A rational local energy for a quadratic-plus-quartic potential in three dimensions

(a) A particle in three dimensions has H = −∇² + V with V = r⁴/4 − r²/2 (ħ²/2m = 1). E₀ is its lowest energy with angular momentum ℓ = 2. Bound E₀ by Barta's inequality, with a polynomial factor in the positive function, and by a trial state.
(b) As in (a), with V = 9r⁴ − r²/2.

Bounds are rounded outwards (lower ones down, upper ones up). Gaps and percentages come from the rounded numbers as printed.

(a) Writing ψ = r²Yf(r), with Y a spherical harmonic, makes f a radial function in 7 dimensions, with ∇²f = f″ + 6f′/r and weight r⁶.

If f > 0 and U = Hf/f, the energy of any gf is ∫f²(g′² + Ug²) with the same weight, so E₀ ≥ inf U.

Take f = φ = e^(−r²/2). Then
  f′/φ = −r
  ∇²f/φ = r² − 7
  U = r⁴/4 − 3r²/2 + 7
  U − 19/4 = r⁴/4 − 3r²/2 + 9/4 = (1/4)(r² − 3)² ≥ 0
so E₀ ≥ 19/4 = 4.75.

Take f = (1 + 3r²/10)φ with φ = e^(−7r²/10). Then
  f′/φ = −21r³/50 − 4r/5
  ∇²f/φ = 147r⁴/250 − 133r²/50 − 28/5
  U = (3r⁶/40 − 61r⁴/125 + 54r²/25 + 28/5)/(1 + 3r²/10)
  (3r² + 10)(U − 81/16) = 3r⁶/4 − 122r⁴/25 + 513r²/80 + 43/8 = (3/4)r²(r² − 7/2)² + (37/100)(r² − 15/4)² + 11/64 ≥ 0
so E₀ ≥ 81/16 > 5.062.

Take f = (1 + 9r²/20 + 9r⁴/80)φ with φ = e^(−7r²/8). Then
  f′/φ = −63r⁵/320 − 27r³/80 − 17r/20
  ∇²f/φ = 441r⁶/1280 − 63r⁴/40 − 31r²/20 − 119/20
  U = (9r⁸/320 − 369r⁶/1280 + 8r⁴/5 + 21r²/20 + 119/20)/(1 + 9r²/20 + 9r⁴/80)
  (9r⁴ + 36r² + 80)(U − 213/40) = 9r⁸/4 − 369r⁶/16 + 3203r⁴/40 − 1077r²/10 + 50 = (9/4)(r⁴ − 41r²/8 + 23/5)² + (71/256)(r² − 1032/355)² + 82/1775 ≥ 0
so E₀ ≥ 213/40 = 5.325.

Upper bound. The mean energy of any trial state is at least E₀. The state f = e^(−ar²/2) has ⟨rⁿ⁺²⟩/⟨rⁿ⟩ = (n + 7)/(2a), and kinetic energy 7a/2. So ⟨H⟩ = 7a/2 + 63/(16a²) − 7/(4a), which has a minimum near a = 1.18, and a = 5/4 gives E₀ ≤ 35/8 + 63/25 − 7/5 = 1099/200 = 5.495.

A more flexible state does better. Take f = (1 + 3r²/4)φ with φ = e^(−13r²/16), so that f′/φ = −39r³/32 − r/8. Averaging over the normalized φ², ⟨rⁿ⁺²⟩/⟨rⁿ⟩ = 4(n + 7)/13, so ⟨r²⟩ = 28/13, ⟨r⁴⟩ = 1008/169, ⟨r⁶⟩ = 44352/2197 and ⟨r⁸⟩ = 177408/2197. Then
  norm = ⟨9r⁴/16 + 3r²/2 + 1⟩ = 567/169 + 42/13 + 1 = 1282/169
  kinetic = ⟨1521r⁶/1024 + 39r⁴/128 + r²/64⟩ = 6237/208 + 189/104 + 7/208 = 3311/104
  potential = ⟨9r⁸/64 + 3r⁶/32 − r⁴/2 − r²/2⟩ = 24948/2197 + 4158/2197 − 504/169 − 14/13 = 20188/2197
and E₀ ≤ (3311/104 + 20188/2197)/(1282/169) < 5.409.

So 5.325 ≤ E₀ ≤ 5.409, a gap of 1.5% of the height above the bottom of the well (5.65). Numerically (uncertified) E₀ ≈ 5.3976. On the same scale the lower bounds 4.750, 5.062 and 5.325 miss it by 11%, 5.9% and 1.3%, and the upper bounds 5.495 and 5.409 by 1.7% and 0.20%.

(b) Take f = φ = e^(−2r²). Then
  f′/φ = −4r
  ∇²f/φ = 16r² − 28
  U = 9r⁴ − 33r²/2 + 28
  U − 102/5 = 9r⁴ − 33r²/2 + 38/5 = 9(r² − 11/12)² + 3/80 ≥ 0
so E₀ ≥ 102/5 = 20.4.

Take f = (1 + r²)φ with φ = e^(−31r²/12). Then
  f′/φ = −31r³/6 − 19r/6
  ∇²f/φ = 961r⁴/36 − 1085r²/36 − 133/6
  U = (9r⁶ − 655r⁴/36 + 1067r²/36 + 133/6)/(1 + r²)
  (r² + 1)(U − 127/6) = 9r⁶ − 655r⁴/36 + 305r²/36 + 1 = 9r²(r² − 11/10)² + (289/180)(r² − 64/85)² + 101/1125 ≥ 0
so E₀ ≥ 127/6 > 21.166.

Take f = (1 + 11r²/8 + 9r⁴/8)φ with φ = e^(−25r²/8). Then
  f′/φ = −225r⁵/32 − 131r³/32 − 7r/2
  ∇²f/φ = 5625r⁶/128 − 6625r⁴/128 − 479r²/32 − 49/2
  U = (81r⁸/8 − 4113r⁶/128 + 7689r⁴/128 + 463r²/32 + 49/2)/(1 + 11r²/8 + 9r⁴/8)
  (9r⁴ + 11r² + 8)(U − 659/30) = 81r⁸ − 4113r⁶/16 + 22629r⁴/80 − 7553r²/60 + 304/15 = (r² − 2/5)²[81(r² − 1709/1440)² + 87/25600] + 2(r² − 1)² + 229r²/1500 + 89/7500 ≥ 0
so E₀ ≥ 659/30 > 21.966.

Upper bound. The state f = e^(−ar²/2) has ⟨rⁿ⁺²⟩/⟨rⁿ⟩ = (n + 7)/(2a), and kinetic energy 7a/2. So ⟨H⟩ = 7a/2 + 567/(4a²) − 7/(4a), which has a minimum near a = 4.29, and a = 9/2 gives E₀ ≤ 63/4 + 7 − 7/18 = 805/36 < 22.362.

A more flexible state does better. Take f = (1 + 5r²/3)φ with φ = e^(−11r²/4), so that f′/φ = −55r³/6 − 13r/6. Averaging over the normalized φ², ⟨rⁿ⁺²⟩/⟨rⁿ⟩ = (n + 7)/11, so ⟨r²⟩ = 7/11, ⟨r⁴⟩ = 63/121, ⟨r⁶⟩ = 63/121 and ⟨r⁸⟩ = 819/1331. Then
  norm = ⟨25r⁴/9 + 10r²/3 + 1⟩ = 175/121 + 70/33 + 1 = 1658/363
  kinetic = ⟨3025r⁶/36 + 715r⁴/18 + 169r²/36⟩ = 175/4 + 455/22 + 1183/396 = 13349/198
  potential = ⟨25r⁸ + 515r⁶/18 + 22r⁴/3 − r²/2⟩ = 20475/1331 + 3605/242 + 42/11 − 7/22 = 44961/1331
and E₀ ≤ (13349/198 + 44961/1331)/(1658/363) < 22.157.

So 21.966 ≤ E₀ ≤ 22.157, a gap of 0.86% of the height above the bottom of the well (22.1). Numerically (uncertified) E₀ ≈ 22.1403. On the same scale the lower bounds 20.400, 21.166 and 21.966 miss it by 7.9%, 4.4% and 0.79%, and the upper bounds 22.362 and 22.157 by 1.0% and 0.076%.